Second-order bounds on the π population of C10 in the naphthalene radical anion

The naphthalene radical anion, C₁₀H₈⁻, has the SMILES c1ccc2ccccc2c1 when neutral, whose order numbers its heavy atoms. It is held planar, with these (y, z) in Å and their images under y → −y and z → −z: C1 (−0.70, −2.47), C3 (1.40, −1.25), C4 (0.73, 0). Hydrogens lie on the outer bisectors, with C–H = 1.09 Å. Ĥ is the Coulomb Hamiltonian of 9 of its 11 valence π electrons (60 electrons in all are frozen) in 9 orbitals: π₂² π₃² π₄² π₅² π₆¹ of Hartree–Fock (ROHF) in 6-31G, and the 4 virtual π combinations closest to the STO-3G space. Its rounded integrals define a finite-basis problem, not the continuum one. Energies are in Eh, with totals counted from E(ROHF) = −383.147 Eh. The spin-averaged Fock levels are π₂ −0.267, π₃ −0.201, π₄ −0.148 (18% each on C4 and C9), π₅ −0.101, π₆ 0.162, π₇ 0.397 (19% each on C4 and C9), π₈ 0.462, π₉ 0.539 and π₁₀ 0.679 (20% each on C4 and C9). Percentages are uncertified weights of orbitals on atoms and, below, of vectors in excitations i → a of the ROHF determinant (only the largest are listed).

ψ is the lowest of 2200 ²B₂g states (in D₂h), and A is the π population of C10, the number of electrons in its atomic orbital, averaged over its D₂h images. Operators are projected on these states. Atomic orbitals are the valence STO-3G functions, projected on all valence π orbitals, inactive ones included, and Löwdin-orthogonalized. Enclose ⟨A⟩ in ψ with a width quadratic in the error of the trial states φ: Ritz vectors in the Hartree–Fock determinant's Krylov spaces. A sharp floor under the second level may be used. Bounds are rounded outwards. Widths are taken from the printed bounds; other table entries, intermediate steps and diagnostics use unrounded values.

As exceptions, shares of the width and ratios quoted in the text come from the printed numbers. The bound s on the sine of φ's angle to ψ is rounded up.

The one-electron matrix of A has the rounded eigenvalues 0 (×5), 0.156, 0.25 (×3), and the frozen electrons add 0.188. Filling the unrounded ones from either end with 5 up spins and 4 down spins gives A₋ = 0.18 ≤ A ≤ A₊ = 2. The second ²B₂g level (58% π₂ → π₆), rounded down, is β = 0.189. A verified Cholesky factorization of Ĥ − β plus a rank-one term proves that only ψ lies below it (this step needs the whole matrix, and is not timed below). Let E and a be the means in φ, r = (Ĥ − E)φ, σ = ‖r‖ and f = (A − a)φ. By Temple and Eckart, the sine of φ's angle to ψ is at most s = σ/√(σ² + (β − E)²).

For x ⊥ φ, subtracting [Ĥ, |x⟩⟨φ| − |φ⟩⟨x|] from A leaves ⟨A⟩ unchanged since ψ is an eigenstate (the hypervirial theorem). In φ, the mean becomes a′ = a − 2⟨r, x⟩ and the spread ρ = ‖f − Kx‖, where K is Ĥ − E projected off φ. Splitting ψ along and across φ then puts ⟨A⟩ between a′ ∓ 2sρ + s²(A∓ − a′ ∓ 2σ‖x‖), and solving Kx ≈ f removes the term linear in s.

Krylov 6 has E = −0.0772 and σ = 0.007170, so s = 0.007170/√(0.007170² + 0.2662²) ≈ 0.0270. It has a = 1.18885, ‖f‖ = 0.2405 and ⟨r, f⟩ = 0.000203. On f, K has mean 0.52581 and root mean square 0.55016, so the best multiple is x = (0.52581/0.55016²) f = 1.74 f, with ρ = 0.2405×√(1 − (0.52581/0.55016)²) ≈ 0.071. With x minimizing ρ among m vectors f, Kf, …:
m | ms | ρ | ‖x‖ | a′ | 2sρ | lower | upper
0 | – | 0.240 | 0 | 1.18885 | 0.0130 | 1.175 | 1.203
1 | 13 | 0.0707 | 0.418 | 1.18814 | 0.00381 | 1.1835 | 1.1926
2 | 29 | 0.0301 | 0.489 | 1.18783 | 0.00162 | 1.1854 | 1.1901
4 | 49 | 0.0123 | 0.513 | 1.18770 | 0.000663 | 1.1863 | 1.1890
8 | 74 | 0.00178 | 0.523 | 1.18766 | 9.57×10⁻⁵ | 1.1868 | 1.1884
16 | 110 | 2.09×10⁻⁵ | 0.523 | 1.18766 | 1.13×10⁻⁶ | 1.1869 | 1.1883

At m = 8 the bounds are 1.18766 − 9.57×10⁻⁵ − 0.000725×(1.008 + 0.0075) and 1.18766 + 9.57×10⁻⁵ + 0.000725×(0.812 + 0.0075). The two terms in ρ are then 12% of the width, against 93% at m = 0. The last x is 37% π₅ → π₉, 27% π₂ → π₆ and 21% π₃ → π₁₀, and its largest contributions to a′ − a are −0.00052 (π₅ → π₉), −0.00015 (π₂ → π₆) and −0.00014 (π₅ π₆ → π₇ π₈).

Diagonalization gives 1.1876517, from which these errors are counted. Each row uses the first m within 15% of its best width, and the last column divides its width by 0.0115, the distance from ROHF's 1.1992 to the uncertified true 1.1877 (A₋ or A₊ marks a bound no better than that):
φ | dimension | σ | s | error of a | of the last a′ | width at m = 0 | m used | lower | upper | relative width
ROHF | 1 | 0.247 | 0.795 | 0.012 | 0.00032 | 1.8 | 1 | 0.2 | A₊ | 160
Krylov 2 | 2 | 0.106 | 0.382 | 0.0090 | 0.00037 | 0.64 | 4 | 1.01 | 1.34 | 29
Krylov 4 | 4 | 0.0251 | 0.0943 | 0.0033 | 6.3×10⁻⁵ | 0.12 | 8 | 1.178 | 1.196 | 1.6
Krylov 6 | 6 | 0.00717 | 0.0270 | 0.0012 | 1.2×10⁻⁵ | 0.028 | 8 | 1.1868 | 1.1884 | 0.14
Krylov 8 | 8 | 0.00294 | 0.0111 | 0.00034 | 1.6×10⁻⁶ | 0.012 | 16 | 1.18752 | 1.18776 | 0.021
Krylov 12 | 12 | 0.000289 | 0.00109 | 5.7×10⁻⁶ | <10⁻⁸ | 0.0011 | 16 | 1.1876504 | 1.1876527 | 0.00020

From Krylov 2 to Krylov 12, s falls 350-fold, the plain width 580-fold and the corrected one 140000-fold. The ROHF value, 1.19922877, is first excluded by Krylov 4, and Krylov 12 proves that correlation in this space lowers ⟨A⟩ by 0.0115760 to 0.0115784. Of the uncertified shift, −0.0115, changes of occupation (chiefly π₄ −0.057, π₅ −0.054, π₇ +0.064, π₈ +0.050 and π₉ +0.041) supply −0.0050. The other −0.0065 is off-diagonal, A_pq times the density matrix, with its largest terms from π₅–π₉ (2×0.111×(−0.0144) ≈ −0.0032), π₃–π₁₀ (2×0.119×(−0.00810) ≈ −0.0019) and π₂–π₆ (2×0.111×(−0.00489) ≈ −0.0011).